Counting the levels of a sum of two powers

In the continuum in three dimensions, H = −∇² + V(r) (ħ = 1, mass ½), with V(r) = r^(2/3) − 1/r^(2/3). For E = 5, 4.3 and 3.4, limit the number N(ℓ) of levels below E with angular momentum ℓ, and the total Σ(2ℓ + 1)N(ℓ).

Limits and their constants are rounded outwards to the digits shown (lower ones down, upper ones up), before being turned into whole counts. The tables' limits and the percentages come from the printed numbers.

In t = ln r, N(ℓ) counts the levels of −d²/dt² − q below −λ², where λ = ℓ + ½ and q = r²(E − V). At E = 5, q = r^(4/3) + 5r² − r^(8/3), which peaks at r ≈ 7.6 and vanishes at 11.8. As q ≤ 80.48 ≤ 9.5², only ℓ ≤ 8 can count (Hardy). Each nodal interval needs its own share of ∫q₊^p dt, where q₊ = max(q, 0) (Bargmann for p = 1, otherwise Glaser–Martin–Grosse–Thirring):
∫q₊ dt ≈ 97.616, times 1/2, gives N ≤ 48.81/λ
∫q₊² dt ≈ 5297.2, times 3/16, gives N ≤ 993.3/λ³
∫q₊⁴ dt ≈ 2.3684×10⁷, times 945/8192, gives N ≤ 2733000/λ⁷
∫√q₊ dt ≈ 16.888, times 2/π, gives N ≤ 10.76, as V is monotonic (Calogero–Cohn)
Solvable wells in t, with y ∝ r^b, give both limits. Morse's c + A(2y − y²) has ⌈(√A − √(λ² − c))/|b| − ½⌉ levels. Pöschl and Teller's c + Ay/(1 + y)² has ⌈(√(A + b²/4) − 2√(λ² − c))/b − ½⌉ levels. A negative count means none. Interval arithmetic proves:
(a) Aimed at ℓ = 6, y = (r/7.6)^(3/2) allows q ≥ −12.71 + 93(2y − y²), so N ≥ ⌈5.929 − 2√(λ² + 12.71)/3⌉.
(b) Aimed at ℓ = 0, y = (r/7.2)^(3/2) allows q ≥ −4.83 + 76(2y − y²), so N ≥ ⌈5.311 − 2√(λ² + 4.83)/3⌉.
(c) Aimed at ℓ = 6, y = (r/7.1)⁴ allows q ≤ 26.8 + 232y/(1 + y)², so N ≤ ⌈3.341 − √(λ² − 26.8)/2⌉ for λ² > 26.8.
(d) Aimed at ℓ = 0, y = (r/7.6)^(5/4) allows q ≤ 82(2y − y²), so N ≤ ⌈6.745 − 4λ/5⌉.
The table has the three integral limits that depend on λ, which are to be rounded down, and the lettered ones, which are to be rounded up. Then come the range that all the limits prove, Calogero and Cohn's included, and the true N from a validated node count.
ℓ | p=1 | p=2 | p=4 | (a) | (b) | (c) | (d) | proved | N
0 | 97.7 | 7950 | 350000000 | 3.52 | 3.80 | none | 6.35 | 4–7 | 5
1 | 32.6 | 295 | 160000 | 3.35 | 3.53 | none | 5.55 | 4–6 | 4
2 | 19.6 | 63.6 | 4480 | 3.02 | 3.09 | none | 4.75 | 4–5 | 4
3 | 13.95 | 23.2 | 425 | 2.59 | 2.55 | none | 3.95 | 3–4 | 3
4 | 10.9 | 10.91 | 73.2 | 2.10 | 1.97 | none | 3.15 | 3–4 | 3
5 | 8.88 | 5.98 | 17.96 | 1.55 | 1.36 | 2.42 | 2.35 | 2–3 | 2
6 | 7.51 | 3.62 | 5.58 | 0.98 | 0.73 | 1.38 | 1.55 | 1–2 | 2
7 | 6.51 | 2.36 | 2.05 | 0.39 | 0.10 | 0.63 | 0.75 | 1 | 1
8 | 5.75 | 1.62 | 0.86 | −0.22 | −0.55 | −0.02 | −0.05 | 0 | 0
The total, 148, is bracketed by 4 + 12 + 20 + 21 + 27 + 22 + 13 + 15 = 134 and 7 + 18 + 25 + 28 + 36 + 33 + 26 + 15 = 188. For ℓ ≤ 8, Bargmann alone allows 823, and all the integrals 374. Numerically, as λ rises from ½, N drops at λ ≈ 1.496, 3.211, 4.890, 6.540 and 8.166. These have Σλ ≈ 24.303 and Σλ³ ≈ 977.65, which are 50% and 98% of their Lieb–Thirring limits, 48.81 and 993.3.

At E = 4.3, q = r^(4/3) + 4.3r² − r^(8/3), which peaks at r ≈ 6.2 and vanishes at 9.61. As q ≤ 46.96 ≤ 7.5², only ℓ ≤ 6 can count. The integrals are about 57.340, 1813.3, 2758300 and 13.024, so N ≤ 28.67/λ, 340.0/λ³, 318200/λ⁷ and 8.30.
(a) Aimed at ℓ = 4, y = (r/6.2)^(3/2) allows q ≥ −8.06 + 55(2y − y²), so N ≥ ⌈4.444 − 2√(λ² + 8.06)/3⌉.
(b) Aimed at ℓ = 0, y = (r/5.9)^(3/2) allows q ≥ −3.13 + 46(2y − y²), so N ≥ ⌈4.021 − 2√(λ² + 3.13)/3⌉.
(c) Aimed at ℓ = 4, y = (r/5.6)⁴ allows q ≤ 13.74 + 152y/(1 + y)², so N ≤ ⌈2.623 − √(λ² − 13.74)/2⌉ for λ² > 13.74.
(d) Aimed at ℓ = 0, y = (r/6.2)^(5/4) allows q ≤ 47(2y − y²), so N ≤ ⌈4.985 − 4λ/5⌉.
ℓ | p=1 | p=2 | p=4 | (a) | (b) | (c) | (d) | proved | N
0 | 57.4 | 2720 | 40800000 | 2.52 | 2.79 | none | 4.59 | 3–5 | 4
1 | 19.2 | 101 | 18700 | 2.30 | 2.47 | none | 3.79 | 3–4 | 3
2 | 11.5 | 21.8 | 522 | 1.92 | 1.97 | none | 2.99 | 2–3 | 3
3 | 8.20 | 7.94 | 49.5 | 1.43 | 1.40 | none | 2.19 | 2–3 | 2
4 | 6.38 | 3.74 | 8.52 | 0.89 | 0.79 | 1.35 | 1.39 | 1–2 | 1
5 | 5.22 | 2.05 | 2.10 | 0.31 | 0.16 | 0.60 | 0.59 | 1 | 1
6 | 4.42 | 1.24 | 0.65 | −0.29 | −0.47 | −0.04 | −0.21 | 0 | 0
The total, 62, is bracketed by 3 + 9 + 10 + 14 + 9 + 11 = 56 and 5 + 12 + 15 + 21 + 18 + 11 = 82.

At E = 3.4, q = r^(4/3) + 3.4r² − r^(8/3), which peaks at r ≈ 4.5 and vanishes at 7.04. As q ≤ 21.09 ≤ 5.5², only ℓ ≤ 4 can count. The integrals are about 26.105, 369.94, 113390 and 8.8893, so N ≤ 13.06/λ, 69.37/λ³, 13090/λ⁷ and 5.66.
(a) Aimed at ℓ = 3, y = (r/4.5)^(3/2) allows q ≥ −2.94 + 24(2y − y²), so N ≥ ⌈2.765 − 2√(λ² + 2.94)/3⌉.
(b) Aimed at ℓ = 0, y = (r/4.3)^(3/2) allows q ≥ −0.98 + 20(2y − y²), so N ≥ ⌈2.481 − 2√(λ² + 0.98)/3⌉.
(c) Aimed at ℓ = 0, y = (r/4.5)^(5/4) allows q ≤ 0.09 + 21(2y − y²), so N ≤ ⌈3.167 − 4√(λ² − 0.09)/5⌉.
ℓ | p=1 | p=2 | p=4 | (a) | (b) | (c) | proved | N
0 | 26.2 | 555 | 1680000 | 1.57 | 1.74 | 2.85 | 2–3 | 3
1 | 8.71 | 20.6 | 767 | 1.24 | 1.28 | 1.992 | 2 | 2
2 | 5.23 | 4.44 | 21.5 | 0.74 | 0.68 | 1.19 | 1–2 | 1
3 | 3.74 | 1.62 | 2.04 | 0.16 | 0.05 | 0.38 | 1 | 1
4 | 2.91 | 0.77 | 0.36 | −0.45 | −0.60 | −0.42 | 0 | 0
The total, 21, is bracketed by 2 + 6 + 5 + 7 = 20 and 3 + 6 + 10 + 7 = 26.